Conserved strings in a cluster–Ising model on two triangles that share a side

Each site has a spin ½ with Pauli matrices X, Y, Z, and a string is a product of these. Find the lowest eigenvalue E₀, and the next, of
  (a) H = −X₁Z₂Z₃ − 2Z₁X₂Z₃Z₄ − 2Z₁Z₂X₃Z₄ − Z₂Z₃X₄ − 3Y₁Y₂ − 3Y₁Y₃ − 3Y₂Y₃ − 3Y₂Y₄ − 3Y₃Y₄
  (b) H = −3X₁Z₂Z₃ − 3Z₁X₂Z₃Z₄ − 4Z₁Z₂X₃Z₄ − 3Z₂Z₃X₄ − 2Y₁Y₂ − 2Y₁Y₃ − 2Y₂Y₃ − 2Y₂Y₄ − 2Y₃Y₄
  (c) H = −2X₁Z₂Z₃ − 4Z₁X₂Z₃Z₄ − 4Z₁Z₂X₃Z₄ − 2Z₂Z₃X₄ − Y₁Y₂ − Y₁Y₃ − 4Y₂Y₃ − Y₂Y₄ − Y₃Y₄
  (d) H = −4X₁Z₂Z₃ − 4Z₁X₂Z₃Z₄ − 4Z₁Z₂X₃Z₄ − 4Z₂Z₃X₄ − Y₁Y₂ − Y₁Y₃ − Y₂Y₃ − Y₂Y₄ − Y₃Y₄

Lower bounds are rounded down. Percentages come from the rounded numbers as printed.

(a) A sum Σ aP of mutually anticommuting strings squares to Σ a², so it is at least −√(Σ a²). Splitting the terms into such groups,
  −X₁Z₂Z₃ − 3Y₂Y₄ ≥ −√(1 + 9) = −√10
  −3Y₁Y₃ − Z₂Z₃X₄ ≥ −√(9 + 1) = −√10
  −3Y₁Y₂ − 3Y₂Y₃ − 2Z₁Z₂X₃Z₄ − 2Z₁X₂Z₃Z₄ − 3Y₃Y₄ ≥ −13 (term by term)
and E₀ ≥ −13 − 2√10 ≥ −19.3246.

The independent strings q₁ = Y₂Y₃ and q₂ = Z₁Z₂X₃Z₄ commute with each other and with every term, so each can be set to ±1. Since Y₁Y₃ = q₁·Y₁Y₂, Y₃Y₄ = q₁·Y₂Y₄, Z₁X₂Z₃Z₄ = q₁q₂, Z₁Z₂X₃Z₄ = q₂, Y₂Y₃ = q₁,
  H = −2q₁q₂ − 2q₂ − 3q₁ − X₁Z₂Z₃ + (−3 − 3q₁)Y₂Y₄ − Z₂Z₃X₄ + (−3 − 3q₁)Y₁Y₂.
Here X₁Z₂Z₃ and Y₂Y₄ anticommute, and Z₂Z₃X₄ and Y₁Y₂ anticommute, while the two groups commute. In a sector both groups and their product are traceless, so each gives a square root with either sign.

Each row is a sector. Its lowest level is the constant, if any, minus the length of each vector of coefficients.
q₁ q₂ | constant | coefficients of X₁Z₂Z₃, Y₂Y₄ | coefficients of Z₂Z₃X₄, Y₁Y₂ | lowest level
+ + | −7 | (−1, −6) | (−1, −6) | −7 − 2√37 ≈ −19.166
+ − | 1 | (−1, −6) | (−1, −6) | 1 − 2√37 ≈ −11.166
− + | 3 | (−1, 0) | (−1, 0) | 1
− − | 3 | (−1, 0) | (−1, 0) | 1

Each choice of the q's and of the roots' signs holds one state. So E₀ = −7 − 2√37 ≈ −19.1655, with one state. The next level is 1 − 2√37, and the gap is 8. The first bound was 0.83% too low.

(b) Grouping the terms,
  −3X₁Z₂Z₃ − 2Y₂Y₄ ≥ −√(9 + 4) = −√13
  −2Y₁Y₃ − 3Z₂Z₃X₄ ≥ −√(4 + 9) = −√13
  −2Y₁Y₂ − 2Y₂Y₃ − 4Z₁Z₂X₃Z₄ − 3Z₁X₂Z₃Z₄ − 2Y₃Y₄ ≥ −13 (term by term)
and E₀ ≥ −13 − 2√13 ≥ −20.2112.

As before,
  H = −3q₁q₂ − 4q₂ − 2q₁ − 3X₁Z₂Z₃ + (−2 − 2q₁)Y₂Y₄ − 3Z₂Z₃X₄ + (−2 − 2q₁)Y₁Y₂.

q₁ q₂ | constant | coefficients of X₁Z₂Z₃, Y₂Y₄ | coefficients of Z₂Z₃X₄, Y₁Y₂ | lowest level
+ + | −9 | (−3, −4) | (−3, −4) | −19
+ − | 5 | (−3, −4) | (−3, −4) | −5
− + | 1 | (−3, 0) | (−3, 0) | −5
− − | 3 | (−3, 0) | (−3, 0) | −3

Each choice of the q's and of the roots' signs holds one state. So E₀ = −19, with one state. The next level is −9, from a positive root in the row (+ +), and the gap is 10. The first bound was 6.4% too low.

(c) Grouping the terms,
  −2X₁Z₂Z₃ − Y₂Y₄ ≥ −√(4 + 1) = −√5
  −Y₁Y₃ − 2Z₂Z₃X₄ ≥ −√(1 + 4) = −√5
  −Y₁Y₂ − 4Y₂Y₃ − 4Z₁Z₂X₃Z₄ − 4Z₁X₂Z₃Z₄ − Y₃Y₄ ≥ −14 (term by term)
and E₀ ≥ −14 − 2√5 ≥ −18.4722.

As before,
  H = −4q₁q₂ − 4q₂ − 4q₁ − 2X₁Z₂Z₃ + (−1 − q₁)Y₂Y₄ − 2Z₂Z₃X₄ + (−1 − q₁)Y₁Y₂.

q₁ q₂ | constant | coefficients of X₁Z₂Z₃, Y₂Y₄ | coefficients of Z₂Z₃X₄, Y₁Y₂ | lowest level
+ + | −12 | (−2, −2) | (−2, −2) | −12 − 4√2 ≈ −17.657
+ − | 4 | (−2, −2) | (−2, −2) | 4 − 4√2 ≈ −1.657
− + | 4 | (−2, 0) | (−2, 0) | 0
− − | 4 | (−2, 0) | (−2, 0) | 0

Each choice of the q's and of the roots' signs holds one state. So E₀ = −12 − 4√2 ≈ −17.6569, with one state. The next level is −12, from a positive root in the row (+ +), and the gap is 4√2 ≈ 5.6569. The first bound was 4.6% too low.

(d) Grouping the terms,
  −4X₁Z₂Z₃ − Y₂Y₄ ≥ −√(16 + 1) = −√17
  −Y₁Y₃ − 4Z₂Z₃X₄ ≥ −√(1 + 16) = −√17
  −Y₁Y₂ − Y₂Y₃ − 4Z₁Z₂X₃Z₄ − 4Z₁X₂Z₃Z₄ − Y₃Y₄ ≥ −11 (term by term)
and E₀ ≥ −11 − 2√17 ≥ −19.2463.

As before,
  H = −4q₁q₂ − 4q₂ − q₁ − 4X₁Z₂Z₃ + (−1 − q₁)Y₂Y₄ − 4Z₂Z₃X₄ + (−1 − q₁)Y₁Y₂.

q₁ q₂ | constant | coefficients of X₁Z₂Z₃, Y₂Y₄ | coefficients of Z₂Z₃X₄, Y₁Y₂ | lowest level
+ + | −9 | (−4, −2) | (−4, −2) | −9 − 4√5 ≈ −17.944
+ − | 7 | (−4, −2) | (−4, −2) | 7 − 4√5 ≈ −1.944
− + | 1 | (−4, 0) | (−4, 0) | −7
− − | 1 | (−4, 0) | (−4, 0) | −7

Each choice of the q's and of the roots' signs holds one state. So E₀ = −9 − 4√5 ≈ −17.9443, with one state. The next level is −9, from a positive root in the row (+ +), and the gap is 4√5 ≈ 8.9443. The first bound was 7.3% too low.